Exactly solvable pieces for the spin-1/2 Heisenberg model on the doubled body-centred cubic lattice, J = (1, 1)

Spins 1/2 sit on the infinite doubled body-centred cubic lattice (two copies, or layers, joined site by site). Its 3D cell has two sites (A1, A2), and A1(1,0,0) is A1 shifted by (1,0,0) cells. Each cell's nine bonds form two symmetry classes:
class 1, J₁ = 1: A1–A1(1,0,0), A1–A1(0,1,0), A1–A1(0,0,1), A1–A1(1,1,1), A2–A2(1,0,0), A2–A2(0,1,0), A2–A2(0,0,1), A2–A2(1,1,1) (in a layer, making separate nets)
class 2, J₂ = 1: A1–A2 (rungs, making dimers)
H = Σ J Sᵢ·Sⱼ counts each bond once, with ħ = 1. Bound the ground-state energy per site, e.

Decimal bounds are rounded outwards (lower ones down, upper ones up). Gaps and percentages come from the printed numbers.

Let cₖ be the mean of ⟨S·S⟩ over class k. The classes have 4 and 1/2 bonds per site, so e = 4c₁ + (1/2)c₂. An operator inequality on a small piece, averaged over its symmetry copies, constrains c₁ and c₂ in any state. Minimizing e under such constraints gives a lower bound. A piece's sites are numbered as listed, and a sum of spins shares its letter with its quantum number.

Single bonds allow −3/4 ≤ c₁, c₂ ≤ 1/4, so e ≥ −27/8, with the optimum c = (−3/4, −3/4).

Stars.
(a) On the nine-arm star {A1, A2, A1(1,0,0), A1(−1,0,0), A1(0,1,0), A1(0,−1,0), A1(0,0,1), A1(0,0,−1), A1(1,1,1), A1(−1,−1,−1)}, K = S₂+…+S₁₀ and T = S₁+K give S₁·K = (1/2)T(T+1) − (1/2)K(K+1) − 3/8, with minimum −11/4 at (K, T) = (9/2, 4) (next −9/4 at (7/2, 3), then −7/4 at (5/2, 2)). Its bonds 1–3, 1–4, 1–5, 1–6, 1–7, 1–8, 1–9, 1–10 (class 1) and 1–2 (class 2) give 8c₁ + c₂ ≥ −11/4, which the last optimum's −27/4 violates.
By (a), e = (1/2)(8c₁ + c₂) ≥ −11/8, now at c = (−5/16, −1/4).

Complete multipartite pieces.
(b) On the square {A1, A2(1,0,0), A2, A1(1,0,0)} (opposite corners first), K = S₁+S₂, L = S₃+S₄ and T = K+L give K·L = (1/2)T(T+1) − (1/2)L(L+1) − (1/2)K(K+1), with minimum −2 at (K, L, T) = (1, 1, 0) (next −1 at (1, 1, 1)). Its bonds 1–4, 2–3 (class 1) and 1–3, 2–4 (class 2) give 2c₁ + 2c₂ ≥ −2, which the last optimum's −9/8 satisfies.
They gain nothing, as c = (−5/16, −1/4) still satisfies both inequalities kept for these pieces. The other is 8c₁ ≥ −3, from equal weights on the complete bipartite graph of 2 + 4 sites {A1, A1(1,1,0), A1(1,0,0), A1(0,1,0), A1(0,0,−1), A1(1,1,1)}.

Trial states give upper bounds.
Put A2 down and A1 up, reversing with each step along the first, second or third axis. Then 8 of 8 and 1 of 1 bonds are antiparallel, so c = (−1/4, −1/4) and e ≤ −9/8 = −1.125.
On each antiparallel bond, with i up and j down, now apply exp(−2iθ SˣᵢSʸⱼ), and write s = sin θ, u = cos θ. These gates commute, and a partner of spin S shortens a site's mean spin by u^(2S). Summing 2S over a site's partners gives m = 9. With g = uᵐ⁻¹, a gated bond's ⟨S·S⟩ is multiplied by gᵢgⱼ + s(gᵢ + gⱼ):
  c₁ = −(1/4)u¹⁶ − (1/2)su⁸
  c₂ = −(1/4)u¹⁶ − (1/2)su⁸
At s = 0.12, c ≈ (−0.27923, −0.27923) and e ≤ −1.2565.

Each row keeps the pieces above it, except in the last column. Gaps run from the exact fractions above to the −1.2565 of the gated state, relative to its magnitude.
pieces added | inequalities kept for these pieces (the strongest for each left side) | e ≥ | gap | e ≥ from these and single bonds
single bonds | 4 | −3.3750 | 169% | −3.3750
stars | 5 | −1.3750 | 9.4% | −1.3750
complete multipartite pieces | 2 | −1.3750 | 9.4% | −1.8125
The last column also rests on:
  for complete multipartite pieces, e = (1/4)(2c₁ + 2c₂) + (7/16)(8c₁) ≥ −1/2 − 21/16 = −29/16
Of the inequalities kept in all rows together, four aren't printed above, as no bound in the table needs them.

So −1.3750 ≤ e ≤ −1.2565. With e ≤ −1.2565, single bonds and the lettered inequalities force −0.375 ≤ c₁ ≤ −0.220.

Varying J₂ alone also uses:
  8c₁ ≥ −5/2, from equal weights on the eight-arm star {A1, A1(1,0,0), A1(−1,0,0), A1(0,1,0), A1(0,−1,0), A1(0,0,1), A1(0,0,−1), A1(1,1,1), A1(−1,−1,−1)}
The bound is then a broken line:
J₂ | optimal c | e ≥
0 to 1 | (−5/16, −1/4) | −5/4 − (1/8)J₂
1 to 2 | (−1/4, −3/4) | −1 − (3/8)J₂